A particle in a convex pentagon

The vertices are A(0, 0), B(5, 0), C(6, 2), D(2, 2) and E(0, 1). Bound the lowest eigenvalue λ of the continuum −∇² with hard walls.

Bounds are rounded outwards (lower ones down, upper ones up), and mean energies are rounded up. Gaps and errors come from the printed bounds.

Each side has a linear function d that vanishes on it, and a point's distance from it is d/|∇d|.

side | function | length | value at (3, 1) | length/distance
AB | d₁ = y | 5 | 1 | 5
BC | d₂ = y + 10 − 2x | √5 | 5 | 1
CD | d₃ = 2 − y | 4 | 1 | 4
DE | d₄ = x + 2 − 2y | √5 | 3 | 5/3
EA | d₅ = x | 1 | 3 | 1/3

The area is S = 10, the perimeter P = 14.472, and the last column adds up to Q = 12.000. As d₁ + d₃ = 2, the inradius is R ≤ 2/(1 + 1) ≤ 1.000. With j = 2.4048255… the first zero of J₀, the classical inequalities for convex regions give:

name | inequality | bound
Hersch | λ ≥ (π/2R)² | 2.467
Makai | λ ≥ (πP/4S)² | 1.291
Faber–Krahn | λ ≥ πj²/S | 1.816
Pólya–Szegő | λ ≤ j²Q/2S | 3.470
Pólya | λ ≤ (πP/2S)² | 5.168

Next, |∇ψ|² = (∂yψ)² + (∂xψ)². The longest chords in these directions are 2×(0, 1) (between D and (2, 0)) and (11/2)×(1, 0) (between E and (11/2, 1)). On a chord t×v, the squared derivative along v costs at least π²/t², so λ ≥ π²(1/4 + 4/121) ≥ 2.793.

Barta's bound is the infimum of −∇²φ/φ for a positive φ. With φ = d₁^0.9 d₂^0.3 d₃ d₅^0.8 that ratio is

0.09/d₁² + 1.05/d₂² + 0.16/d₅² − 0.54/(d₁d₂) + 1.8/(d₁d₃) + 0.6/(d₂d₃) + 0.96/(d₂d₅).

Exact Bernstein coefficients on 8 triangles show it to be at least 2.01. At (2.5, 1), where d = (1, 6, 1, 2.5, 2.5), it is 2.019. This bound is below Hersch's.

Crouzeix–Raviart elements prove λ₂ ≥ 4.29, so Temple's bound is mean − variance/(4.29 − mean). The trial states are d₁d₂d₃d₄d₅ times a polynomial. The mean energy and variance below belong to the polynomial that is best for Temple, and Rayleigh's upper bound has its own.

degree | terms | mean | variance | Temple | Rayleigh | gap/Rayleigh | time
0 | 1 | 3.260 | 4.19 | no bound | 3.260 | – | 4 ms
1 | 3 | 3.143 | 2.766 | 0.731 | 3.129 | 77% | 5 ms
2 | 6 | 3.040 | 1.455 | 1.876 | 2.994 | 37% | 6 ms
4 | 15 | 3.268 | 0.735 | 2.548 | 2.969 | 14% | 10 ms
6 | 28 | 3.358 | 0.553 | 2.764 | 2.962 | 6.7% | 20 ms
8 | 45 | 3.382 | 0.497 | 2.834 | 2.9593 | 4.2% | 30 ms

Lehmann–Goerisch with 606 quintic finite-element functions gives 2.957172 ≤ λ ≤ 2.957175. Measured from the latter, Temple's error at degree 8 is about 58 times Rayleigh's. At D, with 153.4°, ψ grows as r^1.17, but these polynomials as r².